Searching for the best lower bound from a fixed number of operators: 6 electrons in 6 orbitals of the ethylenechloronium ion

The ethylenechloronium ion (C₂H₄Cl⁺, SMILES C1C[Cl+]1, with its heavy atoms numbered from the left). Bond lengths in Å: C1–Cl 1.80; C1–H4, C1–H5 1.09. We keep 6 electrons in 6 localized RHF/6-31G orbitals, and freeze the other 26. Filled in the mean field: 1 = s(Cl), 2 = σ(C1–H4), 3 = σ(C1–H5). Empty: 4 = σ*(C1–Cl), 5 = σ*(C1–H4), 6 = σ*(C1–H5).

Let a_p and b_p remove an up and a down electron from orbital p, and E_pq = a_p†a_q + b_p†b_q. Then H = Σ h_pq E_pq + ½ Σ (pq|rs) (E_pq E_rs − δ_qr E_ps) is defined by these rounded integrals, with h_pq = h_qp and (pq|rs) = (qp|rs) = (rs|pq). Any others are set to zero. That can drop small repulsion integrals, apart from their mean field, which we add to h. With that and the rounding, this H is only a model of the active space. Energies are in millihartree.
h11 = −2688, h22 = −2942, h33 = −2942, h44 = −2420, h55 = −1989, h66 = −1989, h12 = 6, h13 = 6, h14 = 121, h23 = −137, h24 = −12, h25 = −245, h26 = −32, h34 = −12, h35 = −32, h36 = −245, h45 = −16, h46 = −16, h56 = −17
(11|11) = 631, (11|22) = 217, (11|33) = 217, (11|44) = 361, (11|55) = 210, (11|66) = 210, (22|22) = 706, (22|33) = 421, (22|44) = 445, (22|55) = 645, (22|66) = 409, (33|33) = 706, (33|44) = 445, (33|55) = 409, (33|66) = 645, (44|44) = 529, (44|55) = 421, (44|66) = 421, (55|55) = 648, (55|66) = 395, (66|66) = 648
(14|14) = 39, (23|23) = 18, (24|24) = 33, (25|25) = 157, (26|26) = 20, (34|34) = 33, (35|35) = 20, (36|36) = 157, (45|45) = 23, (46|46) = 23, (56|56) = 17
(11|14) = 29, (11|24) = 20, (11|25) = 24, (11|26) = −6, (11|34) = 20, (11|35) = −6, (11|36) = 24, (11|45) = 12, (11|46) = 12, (11|56) = −8, (22|12) = −9, (22|14) = −38, (22|23) = 16, (22|25) = 14, (22|34) = −16, (22|35) = 26, (22|36) = 100, (22|46) = −27, (33|13) = −9, (33|14) = −38, (33|23) = 16, (33|24) = −16, (33|25) = 100, (33|26) = 26, (33|36) = 14, (33|45) = −27, (44|14) = −39, (44|23) = 7, (44|24) = 15, (44|25) = 104, (44|34) = 15, (44|36) = 104, (44|56) = −15, (55|12) = −7, (55|14) = −35, (55|23) = 9, (55|25) = −28, (55|34) = −11, (55|35) = 21, (55|36) = 96, (55|46) = −21, (66|13) = −7, (66|14) = −35, (66|23) = 9, (66|24) = −11, (66|25) = 96, (66|26) = 21, (66|36) = −28, (66|45) = −21
(14|25) = −11, (14|36) = −11, (23|24) = −6, (23|25) = 8, (23|26) = 16, (23|34) = −6, (23|35) = 16, (23|36) = 8, (23|56) = 14, (24|26) = −9, (24|34) = 14, (24|45) = 24, (24|46) = 8, (24|56) = −6, (25|35) = −6, (25|36) = 41, (25|46) = −5, (25|56) = −7, (26|35) = 13, (26|36) = −6, (26|45) = −5, (26|56) = 16, (34|35) = −9, (34|45) = 8, (34|46) = 24, (34|56) = −6, (35|46) = −5, (35|56) = 16, (36|45) = −5, (36|56) = −7

E₀ is the lowest energy of this finite-basis H for 6 electrons with total spin 0. ⟨H⟩ is linear in the moments γ_pq = ⟨E_pq⟩ and Γ(pq|rs) = ⟨E_pq E_rs⟩ − δ_qr γ_ps, the spin-free one- and two-electron reduced density matrices (RDMs). As H is real, we can take the state to be real, with γ_pq = γ_qp and Γ(pq|rs) = Γ(rs|pq) = Γ(qp|sr). Minimizing ⟨H⟩ over all values of the moments that meet a chosen set of necessary conditions is a semidefinite program, and gives a lower bound (the variational 2-RDM method, or bootstrap).

Our operators are the excitations E_pq, the triplet excitations M_pq = √6 b_p†a_q, the singlet pairs S_pq = b_q a_p + b_p a_q, the triplet pairs T_pq = √6 a_q a_p, the hole pairs S† and T†, and c_p = √2 a_p and c†. The square roots only clear fractions. Averaging a state over all directions of its spin leaves γ and Γ unchanged, so we always do so, for trial states too. Then γ and Γ determine the averages of our operators' products. Normal ordering gives
⟨E_pq†E_rs⟩ = δ_pr γ_qs + Γ(qp|rs)
⟨M_pq†M_rs⟩ = 3δ_pr γ_qs − Γ(qp|rs) − 2Γ(qs|rp)
⟨S_pq†S_rs⟩ = Γ(pr|qs) + Γ(ps|qr)
For holes, add 2δ_pq w_rs + 2δ_rs w_pq − δ_ps w_rq − δ_rq w_ps to each Γ(pq|rs), where w = δ − γ.

The N-representability conditions that we impose are:
- Sum rules, two for the number of electrons and one for the total spin: Σ γ_pp = 6, Σ_r Γ(pq|rr) = 5γ_pq and Σ_r Γ(pr|rq) = −γ_pq.
- Box bounds: 0 ≤ γ_pp ≤ 2, 0 ≤ Γ(pp|qq) ≤ 4, and any other γ is within ±1 and Γ within ±2.
- ⟨A†A⟩ ≥ 0 for each single operator A above.
- The square O†O has ⟨O†O⟩ ≥ 0 for every real combination O of the operators in a chosen basis, so that their moment matrix ⟨A†B⟩ is positive semidefinite. It has a block for each type of operator, and the constant 1 counts as type E. Complete blocks give the P (S, T), Q (S†, T†) and G (E, M) conditions.

This H is small enough to diagonalize, so we do that first. To make a trial state, we take the main kets of the exact lowest state, and optimize and round their amplitudes. This trial state, which we don't normalize, gives an upper bound. In its kets, pq creates the singlet pair a_p†b_q† + a_q†b_p†, and pp creates a_p†b_p†.
ψ = 500|11 22 33⟩ − 44|11 22 66⟩ − 44|11 33 55⟩ − 10|11 22 44⟩ − 10|11 25 36⟩ − 10|11 33 44⟩ − 9|22 33 44⟩ − 5|11 26 35⟩ − 4|11 22 55⟩ + 4|11 23 44⟩ − 4|11 23 55⟩ − 4|11 23 66⟩ − 4|11 33 66⟩ + 4|11 55 66⟩ + 3|11 22 45⟩ + 3|11 33 46⟩ + 2|14 22 36⟩ + 2|14 25 33⟩
Its energy is U ≈ −11750.037, and its correlation energy, counted from its first ket, is 33. The orbitals hold 2.00, 1.98, 1.98, 0.00, 0.02 and 0.02 electrons. By the gap we mean U minus the lower bound, and by a gain or loss a rise or fall of the lower bound. We also solve with complete blocks beforehand, and use that bound and E₀ to judge our progress and decide when to stop.

We start with the operators that come nearest to annihilating ψ, those whose ⟨A†A⟩ in ψ is under 0.1 times its average over all states with this number and spin:
Block E: all but the constant, E11, E22, E33, E41, E42, E43, E51, E52, E53, E61, E62 and E63
Block M: all but M41, M42, M43, M51, M52, M53, M61, M62 and M63
Block S: all but S11, S12, S13, S22, S23 and S33
Block S†: all but S44†, S45†, S46†, S55†, S56† and S66†
Block T: all but T12, T13 and T23
Block T†: all but T45†, T46† and T56†
Block c: c4, c5, c6
Block c†: c1†, c2†, c3†
The bound is then −13131.

We may add 6 operators, and want the smallest gap. We first choose them greedily. At each step we look for single operators or small groups that would rule out the current minimizer, and shortlist them, mainly by cheap estimates that use ψ. We try each candidate by solving again, and keep the one that raises the bound most per operator. Those that we show or work through are picked afterwards: the winner, and a sample that favours large gains and violations. Choices are made before rounding, and ties or very near ties are broken arbitrarily. Gains, losses and computed bounds follow from the rounded gaps, so a very small gain or loss shows as zero. Moments, matrix entries, weights and other diagnostics are each rounded from unrounded values, so they can disagree in the last digits, or show as zero when small. Numbers are computed in floating point unless they are called proved. Proved bounds are rounded outwards, and the windows between them come from the printed numbers, as do percentages. By the minimizer we mean the optimal moments, taken near their analytic centre if they aren't unique.

The dual solution is a certificate: it writes ⟨H⟩ as the bound plus nonnegative terms, such as weighted squares. A term's slack is its value in ψ, so the slacks add up to the gap and show where the bound, or ψ, falls short. In a tight certificate, an operator's square can therefore have a large weight only if the operator nearly annihilates ψ. A certificate's split into squares isn't unique, so squares that we quote in different places can come from different splits.

Step 1. The gap is 1381. We try 30 candidates, and show 8.
Terms with most slack, taking at most one from each block: 157(2 + Γ(25|25)) has 287; 157(2 + Γ(36|36)) has 287; 82(2 + Γ(25|36)) has 159.
(a) The minimizer has Γ(14|14) = −2 (−0.04 in ψ; coefficient 39 in ⟨H⟩, counting every term with this moment), γ11 = 2, γ44 = 0, Γ(11|44) = 0 and Γ(14|41) = 0. For O = M14 − 0.6 M41,
⟨O†O⟩ = [3γ44 − 2Γ(11|44) − Γ(14|41)] + 0.36[3γ11 − 2Γ(11|44) − Γ(14|41)] + 3.6Γ(14|14) = 0.00 + 2.16 − 7.20 = −5.04, against 2.0 in ψ.
Adding M41 would constrain Γ(14|14), Γ(14|25) and Γ(14|36), whose box-bound terms have slack 77 + 44 + 44 = 165. It gains 89.
(b) The minimizer has Γ(14|25) = 2 (0.02 in ψ; coefficient −22 in ⟨H⟩), Γ(25|25) = −2 (−0.17 in ψ; coefficient 157 in ⟨H⟩), γ22 = 2, γ55 = 0, Γ(14|52) = 0 and Γ(25|52) = 0. For O = E14 − E25 − E52,
⟨O†O⟩ = [γ44 + Γ(14|41)] + [γ55 + Γ(25|52)] + [γ22 + Γ(25|52)] − 2Γ(14|52) − 2Γ(14|25) + 2Γ(25|25) = 0.00 + 0.00 + 2.00 + 0.00 − 4.00 − 4.00 = −6.00, against 1.6 in ψ.
Adding E52 would constrain Γ(25|25), Γ(25|36), Γ(14|25) and Γ(25|35), whose box-bound terms have slack 287 + 159 + 44 + 24 = 514. It gains 521.
(c) The minimizer has Γ(24|24) = −2 (−0.04 in ψ; coefficient 33 in ⟨H⟩), Γ(11|11) = 2, Γ(12|12) = 0, Γ(22|22) = 2 and Γ(44|44) = 0. For O = S11† + S22† + S44†,
⟨O†O⟩ = [4 − 4γ11 + 2Γ(11|11)] + [4 − 4γ22 + 2Γ(22|22)] + [4 − 4γ44 + 2Γ(44|44)] + 4Γ(12|12) + 4Γ(14|14) + 4Γ(24|24) = 0.00 + 0.00 + 4.00 + 0.00 − 8.00 − 8.00 = −12.00, against 3.7 in ψ.
Adding S44† would constrain Γ(14|14), Γ(24|24), Γ(34|34) and Γ(24|34), whose box-bound terms have slack 77 + 65 + 65 + 56 = 263. It gains 276.
Gains from other candidates: E11 and E52 → 531; M62 → 287; M63 → 406; S33 → 445; S55† → 361.
We keep E52, which moves an electron from σ(C1–H4) to σ*(C1–H4). To see why E25 and E52 go together, note that E25|11 33 55⟩ = E52|11 22 33⟩. These kets have amplitudes −44 and 500 in ψ, so they cancel in E25 + 0.088 E52. Its square averages to 0.0020 in ψ, against 0.017 for E25 alone. The new certificate has E52 in the square of E25 + 0.52 E36 + 0.2 E52 − 0.14 E14 + …, with weight 402, and its cross terms with E52 supply all of the coefficient 157 of Γ(25|25) in ⟨H⟩.

Step 2. The gap is 860. We try 26 candidates.
The off-diagonal moments that lower the minimizer's energy most, relative to ψ, are Γ(22|36) = −2 (0.00 in ψ; coefficient 200 in ⟨H⟩), Γ(36|36) = −2 (−0.17 in ψ; coefficient 157 in ⟨H⟩) and Γ(14|22) = 2 (0.00 in ψ; coefficient −76 in ⟨H⟩).
As a check, we then solve for each operator not yet in block E, with these gains: the constant → 10; E11 → 10; E22 → 10; E33 → 10; E41 → 128; E42 → 162; E43 → 164; E51 → 4; E53 → 132; E61 → 6; E62 → 152; E63 → 363.
And for each not yet in block M: M41 → 84; M42 → 164; M43 → 187; M51 → 4; M52 → 55; M53 → 134; M61 → 27; M62 → 153; M63 → 359.
And for each not yet in block S: S11 → 80; S12 → 4; S13 → 10; S22 → 149; S23 → 139; S33 → 433.
And for each not yet in block S†: S44† → 268; S45† → 44; S46† → 45; S55† → 49; S56† → 55; S66† → 352.
And for each not yet in block T: T12 → 4; T13 → 10; T23 → 49.
And for each not yet in block T†: T45† → 8; T46† → 10; T56† → 44.
And for each not yet in block c: c1 → 4; c2 → 0; c3 → 6.
And for each not yet in block c†: c4† → 8; c5† → 0; c6† → 2.
The best of these is also the best of our candidates. We keep S33, which takes a singlet pair from σ(C1–H5). Note that S66|11 22 66⟩ = S33|11 22 33⟩. These kets have amplitudes −44 and 500 in ψ, so they cancel in S66 + 0.088 S33. Its square averages to 0.00078 in ψ, against 0.031 for S66 alone. The new certificate has S33 in the square of S66 + 0.21 S44 + 0.15 S33 + 0.13 S55 + …, with weight 266, and its cross terms with S33 supply all of the coefficient 157 of Γ(36|36) in ⟨H⟩.

In tables, O combines the new operators, and perhaps some already in the basis, so that its square has a negative average at the minimizer.

Step 3. The gap is 427. We try 24 candidates, and show 11.
Terms with most slack: 39(2 + Γ(14|14)) has 77; 33(2 + Γ(24|24)) has 65; 28(2 + Γ(24|34)) has 56.
Off the diagonal, the energy is lowered most by Γ(14|33) = 2.00 (0.00 in ψ; coefficient −76 in ⟨H⟩), Γ(14|22) = 2.00 (0.00 in ψ; coefficient −76 in ⟨H⟩), Γ(14|14) = −2 (−0.04 in ψ; coefficient 39 in ⟨H⟩) and Γ(24|24) = −2 (−0.04 in ψ; coefficient 33 in ⟨H⟩).
The minimizer has Γ(26|36) = 2 (0.02 in ψ; coefficient −12 in ⟨H⟩), γ33 = 1.96, γ66 = 0.04, Γ(26|62) = −0.03 and Γ(36|63) = 0. For O = E26 − 0.6 E63,
⟨O†O⟩ = [γ66 + Γ(26|62)] + 0.36[γ33 + Γ(36|63)] − 1.2Γ(26|36) = 0.01 + 0.71 − 2.40 = −1.68, against 0.70 in ψ.
Adding E63 would constrain Γ(14|36) and Γ(26|36), whose box-bound terms have slack 44 + 24 = 68. It gains 79.
Other candidates:
add | O | ⟨O†O⟩ | in ψ | gain
E42 | E24 + E34 + E42 | −6.0 | 1.9 | 156
E62 | E26 + E35 + E62 | −6.1 | 1.9 | 147
M42 | M24 + M34 − M42 | −18 | 5.6 | 157
M52 | M36 − 0.5 M52 | −2.7 | 1.5 | 54
M62 | M24 − M26 + M62 | −18 | 5.7 | 150
M63 | M26 + 0.6 M63 | −5.1 | 2.1 | 76
S22 | S22 + S44 − S46 | −12 | 3.8 | 147
S23 | S44 + 0.8 S23 | −5.1 | 1.2 | 134
S44† | S11† + S22† + S44† | −12 | 3.7 | 198
T23 | T56 − 0.3 T23 | −0.51 | 0.57 | 35
We keep S44†, which puts a singlet pair into σ*(C1–Cl). The new certificate has S44† in the square of S11† + 0.85 S22† + 0.72 S23† + 0.13 S44† + …, with weight 73, and its cross terms with S44† supply all of the coefficient 39 of Γ(14|14) in ⟨H⟩.

Step 4. The gap is 229.0. We try 24 candidates, and show 8.
Slack in each block or other part of the certificate, leaving out any that rounds to zero: box bounds 195, E 18, M 5, S 5, S† 6.
Terms with most slack: 26(2 + Γ(26|35)) has 52; 22(2 − Γ(14|36)) has 44; 20(2 + Γ(26|26)) has 40.
(a) The minimizer has Γ(14|36) = 2 (0.02 in ψ; coefficient −22 in ⟨H⟩), γ11 = 2.00, γ66 = 0.04, Γ(14|41) = 0.00 and Γ(36|63) = 0.00. For O = E36 − 0.6 E41,
⟨O†O⟩ = [γ66 + Γ(36|63)] + 0.36[γ11 + Γ(14|41)] − 1.2Γ(14|36) = 0.04 + 0.72 − 2.40 = −1.64, against 0.72 in ψ.
Adding E41 would constrain Γ(14|36), whose box-bound term has slack 44. It gains 43.0.
(b) The minimizer has Γ(26|36) = 2 (0.02 in ψ; coefficient −12 in ⟨H⟩), Γ(22|33) = 3.88, Γ(23|32) = −1.92 and Γ(66|66) = 0.04. For O = S66 − 0.8 S23,
⟨O†O⟩ = 2Γ(66|66) + 0.64[Γ(22|33) + Γ(23|32)] − 3.2Γ(26|36) = 0.08 + 1.25 − 6.40 = −5.07, against 1.2 in ψ.
Adding S23 would constrain Γ(26|35) and Γ(26|36), whose box-bound terms have slack 52 + 24 = 76. It gains 80.1.
(c) The minimizer has Γ(24|26) = 2 (0.01 in ψ; coefficient −18 in ⟨H⟩) and Γ(26|26) = −2 (−0.02 in ψ; coefficient 20 in ⟨H⟩). For A = M24, B = M26 and C = M62,
⟨A†A⟩ = 3γ44 − 2Γ(22|44) − Γ(24|42) = 0.01
⟨A†B⟩ = 3γ46 − 2Γ(22|46) − Γ(24|62) = 0.00, ⟨B†B⟩ = 3γ66 − 2Γ(22|66) − Γ(26|62) = 0.03
⟨A†C⟩ = −3Γ(24|26) = −6, ⟨B†C⟩ = −3Γ(26|26) = 6, ⟨C†C⟩ = 3γ22 − 2Γ(22|66) − Γ(26|62) = 5.81
So O = A − B + C has ⟨O†O⟩ = −18, against 5.7 in ψ.
Adding M62 would constrain Γ(26|35), Γ(26|26), Γ(24|26) and Γ(26|36), whose box-bound terms have slack 52 + 40 + 36 + 24 = 152. It gains 149.5.
Gains from other candidates: E62 → 147.0; M63 → 74.9; S22 → 82.0; S56† → 53.6; T13 → 0.0.
We keep M62, which moves an electron from σ(C1–H4) to σ*(C1–H5) and flips its spin.

Steps 5 and 6, showing only what we keep:
step | gap | add | O | ⟨O†O⟩ | in ψ | gain
5 | 79.5 | E63 | E14 − 0.6 E63 | −1.7 | 0.70 | 45.2
6 | 34.3 | M52 | M25 + M36 − 0.4 M52 | −0.82 | 0.60 | 13.1

With 6 operators added, the bound is −11771.23 and the gap is 21.19.

Later choices can make earlier ones redundant, so we next try swaps. We take out each of the added operators in turn, try up to 20 likely others in its place, and list the best of them. For up to seven rounds we make the best swap, unless it gains very little. After the first round, a table may show only the best swap and a random sample of the others.

Swap 1. The gap is 21.19.
Terms with most slack: the square of S22† + 0.8 S23† + 0.7 S33† + 0.61 S11† + … with weight 58 has 5; the square of M25 − 0.39 M23 − 0.39 M32 + 0.35 M66 + … with weight 84 has 2.8.
take out | gap without it | put in | gap then
E52 | 70.3 | M42 | 26.90
E63 | 70.2 | E41 | 28.10
M52 | 34.3 | S55† | 22.51
M62 | 97.6 | S22 | 20.05
S33 | 107.4 | M53 | 31.8
S44† | 218.6 | M42 | 96.2
Without M62, the minimizer has Γ(24|26) = 2 (0.01 in ψ; coefficient −18 in ⟨H⟩), Γ(22|22) = 1.94, Γ(44|66) = 0.00 and Γ(46|64) = 0.00. For O = S46 − 0.6 S22,
⟨O†O⟩ = [Γ(44|66) + Γ(46|64)] + 0.72Γ(22|22) − 2.4Γ(24|26) = 0.00 + 1.40 − 4.80 = −3.40, against 1.4 in ψ.
We swap M62 for S22.

Swap 2. The gap is 20.05.
take out | gap without it | put in | gap then
E63 | 98.6 | E41 | 55.6
M52 | 66.3 | S23 | 12.81
S22 | 97.6 | M62 | 21.19
S33 | 102.1 | E53 | 26.67
S44† | 153.5 | S11 | 74.6
Without M52, the minimizer has Γ(26|35) = −2 (0.00 in ψ; coefficient 26 in ⟨H⟩), Γ(22|33) = 3.91, Γ(23|32) = −1.92, Γ(25|36) = −0.07, Γ(55|66) = 0.00 and Γ(56|65) = 0.00. For O = S56 + 0.6 S23,
⟨O†O⟩ = [Γ(55|66) + Γ(56|65)] + 0.36[Γ(22|33) + Γ(23|32)] + 1.2[Γ(25|36) + Γ(26|35)] = 0.00 + 0.72 − 2.48 = −1.76, against 0.64 in ψ.
We swap M52 for S23.

Swap 3. The gap is 12.81.
Slack by part: E 2.1, M 4.4, S 2.8, S† 2.8, T 0.2, T† 0.5.
take out | gap without it | put in | gap then
E52 | 63.9 | E41 | 20.59
E63 | 63.9 | E41 | 20.59
S22 | 98.9 | E62 | 25.68
S23 | 66.3 | E53 | 16.71
S33 | 98.9 | E53 | 25.68
S44† | 93.5 | S11 | 14.86
These swaps would gain very little, if anything, so we stop.

A greedy search favours the blocks that it has already opened. So for each block that lacks more than 6 operators at the start, we also try filling it first, and using the others only once it stops gaining. In both stages we undo any last steps that gain little per operator. These are the operators picked, with the gap after each:
Block E first: E52 → 860; E63 → 497; E42 → 341; E53 → 218.7; E41 → 144.1; E43 → 82.2.
Block M first: M52 → 975; M63 → 655; M42 → 455; M53 → 267.0; M43 → 164.4; M41 → 91.3.
We also try a beam search, with a tighter shortlist. It extends each basis by only its most promising candidates, and keeps the best four such bases of each size, counting those with equal gaps as one. It picks these, with the gap after each: E52 → 860; E63 → 497; S44† → 235.8; E53 → 113.1; S22 → 28.11; S33 → 16.71.

We can also work downwards, by completing blocks and then repeatedly dropping the new operators that the certificate needs least, until few enough are left:
blocks completed | new operators | gap with them all | left after pruning | gap
all | 46 | 2.236 | E63, S22, S23, S33, S44†, S66† | 60.1
We also try completing block E or block M, but even that doesn't beat the greedy choice, so we don't prune them.

The best choice that we kept is E52, E63, S22, S23, S33 and S44†, with a gap of 12.81 against the greedy 21.19. It has 4 operators in common with the greedy choice.

Completing every block, which gives all of P, Q and G, would leave a gap of 2.236. Adding the T1 and T2 conditions as well, ⟨O†O + OO†⟩ ≥ 0 for every cubic O, would leave 0.252.

The sum-of-squares certificate for the conditions that we chose, rounded to rational numbers and verified in exact arithmetic, proves E₀ ≥ −11762.85. These are some of its main squares:
weight | operator | slack
240 | E25 − 0.24 E14 + 0.19 E36 + 0.12 E52 + … | 0.6
231 | E36 − 0.2 E14 + 0.12 E63 + 0.09 E44 + … | 0.5
211 | S66 + 0.12 S44 + 0.11 S33 − 0.09 S36 + … | 0.5
210 | S55 + 0.12 S44 + 0.11 S22 − 0.09 S25 + … | 0.5
153 | S11† + 0.18 S14† + 0.16 S23† + 0.15 S22† + … | 1.2
148 | S56 + 0.2 S44 + 0.19 S26 + 0.19 S35 + … | 1.0
Since E25 takes an electron from the nearly empty σ*(C1–H4), it nearly annihilates ψ, and its square averages to only 0.017 there.
Note that E36|11 22 66⟩ = E63|11 22 33⟩. These kets have amplitudes −44 and 500 in ψ, so they cancel in E36 + 0.088 E63. Its square averages to 0.0020 in ψ, against 0.017 for E36 alone.
Since S66 takes an electron from the nearly empty σ*(C1–H5), it nearly annihilates ψ, and its square averages to only 0.031 there.

With the trial state, we have proved −11762.85 ≤ E₀ ≤ −11750.03, a window of 12.82, or 39% of ψ's correlation energy. Our earlier diagonalization gave E₀ ≈ −11750.28, so the lower bound is off by 12.57 and the upper by 0.25.